Two electrons in a prolate quantum dot

Two electrons in a trap with frequencies 3, 3 and 1 have the relative Hamiltonian H = p² + ¼[9(x² + y²) + z²] + λ/r on ℝ³, in oscillator units, with λ = 6. E₁ ≤ E₂ ≤ … are its singlet levels that are odd in z, with angular momentum 3 about that axis.

Bounds, including ρ, are rounded outwards (lower ones down, upper ones up). Gaps come from the printed numbers.

At λ = 0, the levels (i + ½) + 3(j + 1), with i odd and j = 3, 5, …, begin with 13.5 at (1, 3), 15.5 at (3, 3), 17.5 at (5, 3), 19.5 at (1, 5), 19.5 at (7, 3) and 21.5 at (3, 5). The tangent 6/r ≥ 9/2.73 − 3r²/2.73³ takes 0.5898 off each squared trap frequency, leaving modes 0.6405 and 2.9000. So E₁ ≥ 15.857 from 3.2967 + 1.5 × 0.6405 + 4 × 2.9000 and E₂ ≥ 17.138 from 3.2967 + 3.5 × 0.6405 + 4 × 2.9000.

Trial functions are rᵏ Y(l, m = 3) exp(−0.425r²), with θ the angle from the z axis and |l| ≤ k ≤ D. H sends rᵏ to [l(l + 1) − k(k + 1)]rᵏ⁻² + λrᵏ⁻¹ + (1.7k + 2.55)rᵏ + (1.5275 − 2 cos²θ)rᵏ⁺², and between l = 4, 6 and 8, cos²θ has diagonal 3/11, 13/33, 25/57 and couplings √(48/1573) and √(88/1989).

Levels rise with λ, and if Eₙ₊₁ ≥ ρ, a state with mean η < ρ and variance σ² proves Eₙ ≥ η − σ²/(ρ − η). So start from E₆ ≥ 21.5, and raise λ while the Ritz value of E₅ (D = 28) stays under that.
λ | Ritz values just below η | η − σ²/(ρ − η) | from here on
4.7 | 15.55, 17.24, 19.05, 20.92 | 21.4293 − (5.1×10⁻⁵)/(21.5 − 21.4293) | E₅ ≥ 21.428
6 | 16.08, 17.71, 19.47 | 21.3052 − 0.0066/(21.428 − 21.3052) | E₄ ≥ 21.251

At λ = 6, take ρ = 21.251. On the lowest three Ritz vectors, each negative eigenvalue μ of H − ρ against (H − ρ)² gives one of Lehmann's lower bounds ρ + 1/μ, from E₃ down. E₁'s gap is relative to its Coulomb shift 2.58.
D | functions | E₃ | E₂ | E₁ | σ² for E₁ | gap | time
6 | 4 | [16.76, 24.13] | [12.87, 20.09] | ≤ 16.733 | 3.9 | – | 6 ms
8 | 9 | [17.32, 22.64] | [15.55, 18.72] | ≤ 16.288 | 1.7 | – | 10 ms
12 | 25 | [18.13, 20.14] | [16.28, 17.86] | [15.80, 16.10] | 0.21 | 12% | 20 ms
16 | 49 | [18.92, 19.58] | [17.648, 17.724] | [16.0812, 16.0837] | 0.011 | 0.097% | 30 ms
24 | 121 | [19.4688, 19.4738] | [17.71268, 17.71279] | [16.0832142, 16.0832157] | 7.1×10⁻⁶ | 5.8×10⁻⁵% | 70 ms
32 | 225 | [19.4733916, 19.4733967] | [17.712776428, 17.712776480] | [16.083215439, 16.083215440] | 1.9×10⁻⁹ | 3.9×10⁻⁸% | 0.17 s
For E₁ alone, ρ = 17.138 would have served too. E₁'s trial state has weights 0.5320, 0.3260, 0.1092, 0.0265, 0.0052, 0.0009, 0.0001 in l = 4, 6, 8, 10, 12, 14, 16, and under 0.0001 in each other l.